Hydrogen in a magic-angle cone with a harmonic potential: Temple and Lehmann bounds

In atomic units, H = −½∇² − 1/r + ½r² acts in the 3D continuum region r < 2, cos θ > 1/√3, with ψ = 0 at r = 2 and ψ = 0 on the cone. Enclose E, the lowest level with the angular factor 3cos²θ − 1. Levels are counted within that sector.

Bounds, including intermediate ones, are rounded outwards (lower ones down, upper ones up). Gaps and percentages come from the printed numbers.

If E < ρ ≤ E₂, the second level, then (H − E)(H − ρ) ≥ 0. That gives Temple's E ≥ ⟨H⟩ − variance/(ρ − ⟨H⟩) whenever ⟨H⟩ < ρ. The term ½r² is at least 0. Removing the wall at r = 2 lowers every level, to the Coulomb level n = 2 + 2 = 4, so E₂ ≥ −1²/(2·4²) = −0.03125. A share 0.073 of the kinetic energy holds −1/r above its level n = 3, −(1/18)/0.073. The other 0.927 sees the empty cavity, whose second level exceeds 10.33, so E₂ ≥ 0.927·10.33 − (1/18)/0.073 ≥ 8.814. The tangent 1/r ≤ (19/32)/r² + 8/19 turns the empty cavity's Bessel order 5/2 into 9/4. That function's second positive zero exceeds 8.757, so E₂ ≥ 8.757²/8 − 8/19 ≥ 9.164. Rounding down, take ρ = 9.1.

The angular factor is an eigenfunction of the angular Laplacian with eigenvalue −6. Put r = 2x and write the radial function as r² f(x). On 0 < x < 1,
  Hf = [−x f″ − 6f′ − (4 − 16x³)f]/(8x).
The measure is x⁶ dx, and f needs f(1) = 0. The first three basis functions are
  f₁ = 1 − x,  Hf₁ = (1/4)/x + 1/2 + 2x² − 2x³
  f₂ = x − x²,  Hf₂ = −(3/4)/x + 5/4 + ½x + 2x³ − 2x⁴
  f₃ = x² − x³,  Hf₃ = −7/4 + (5/2)x + ½x² + 2x⁴ − 2x⁵
i, j | ⟨fᵢ, fⱼ⟩ | ⟨fᵢ, Hfⱼ⟩ | ⟨Hfᵢ, Hfⱼ⟩
1, 1 | 1/252 | 1049/55440 | 18833/144144
1, 2 | 1/360 | 1601/110880 | 29987/240240
2, 2 | 1/495 | 178/15015 | 187823/1441440
1, 3 | 1/495 | 2339/205920 | 69313/576576
2, 3 | 1/660 | 14197/1441440 | 127487/960960
3, 3 | 1/858 | 769/90090 | 1147621/8168160

Alone, f₁ has ⟨H⟩ = 1049/220 ≈ 4.768 and variance 10.19. Subtracting 10.19/4.332 ≈ 2.352 gives E ≥ 2.41.
The 2×2 secular equation 48048ε² − 807288ε + 2529011 = 0 has roots 4.1654 and 12.637 (rounded up), so E ≤ 4.1654. Lehmann's vector, which maximizes the Temple bound, is near
  f = 9f₁ − 7f₂ = 9 − 16x + 7x²,
  Hf = (15/2)/x − 17/4 − (7/2)x + 18x² − 32x³ + 14x⁴,
with ⟨H⟩ = 106017/25376 ≈ 4.1778 and variance 0.1595. Subtracting 0.1595/4.922 ≈ 0.0324 gives E ≥ 4.1454.
The 3×3 secular equation ε³ − 40.09066ε² + 410.7848ε − 1087.555 ≈ 0 has roots 4.1639, 10.122 and 25.806 (rounded up), so E ≤ 4.1639. Lehmann's vector is near
  f = 6f₁ − 7f₂ + 2f₃ = 6 − 13x + 9x² − 2x³,
  Hf = (27/4)/x − 37/4 + (3/2)x + 13x² − 26x³ + 18x⁴ − 4x⁵,
with ⟨H⟩ = 7221/1733 ≈ 4.16676 and variance 0.09951. Subtracting 0.09951/4.933 ≈ 0.02017 gives E ≥ 4.1465.

More polynomials close the gap, which is given relative to Δ = E₂ − E ≈ 5.90:
functions | Ritz upper | Temple with Ritz's vector | Lehmann lower | gap/Δ | seconds
1 | 4.8 | 2.4 | 2.4 | 0.41 | 0.001
2 | 4.166 | 4.098 | 4.145 | 0.0036 | 0.002
3 | 4.164 | 4.132 | 4.148 | 0.0027 | 0.004
4 | 4.16058 | 4.15815 | 4.15983 | 1.3e-4 | 0.003
6 | 4.1604859 | 4.1604694 | 4.1604795 | 1.1e-6 | 0.008
8 | 4.160485497 | 4.160485457 | 4.160485482 | 2.5e-9 | 0.01

The lower bound that each floor gives, with three functions (the last is min Hψ/ψ for a polynomial with one node):
floor | ρ | Lehmann
free atom | −0.03125 | no bound
shared kinetic energy | 8.814 | 4.1473
inverse-square tangent | 9.164 | 4.1486
local energy | 10.06 | 4.1513
At ρ = 9.1, raising the lower bound from 4.148 to 4.160485482 closes 78% of the 3-function gap.

Local-energy bounds on the same level with ∂ψ/∂r = −σψ at r = 2:
σ | lower | upper
0 | 2.1408 | 2.1409
0.5 | 2.5226 | 2.5227
5 | 3.6485 | 3.6486
∞ (ψ = 0) | 4.1604 | 4.1605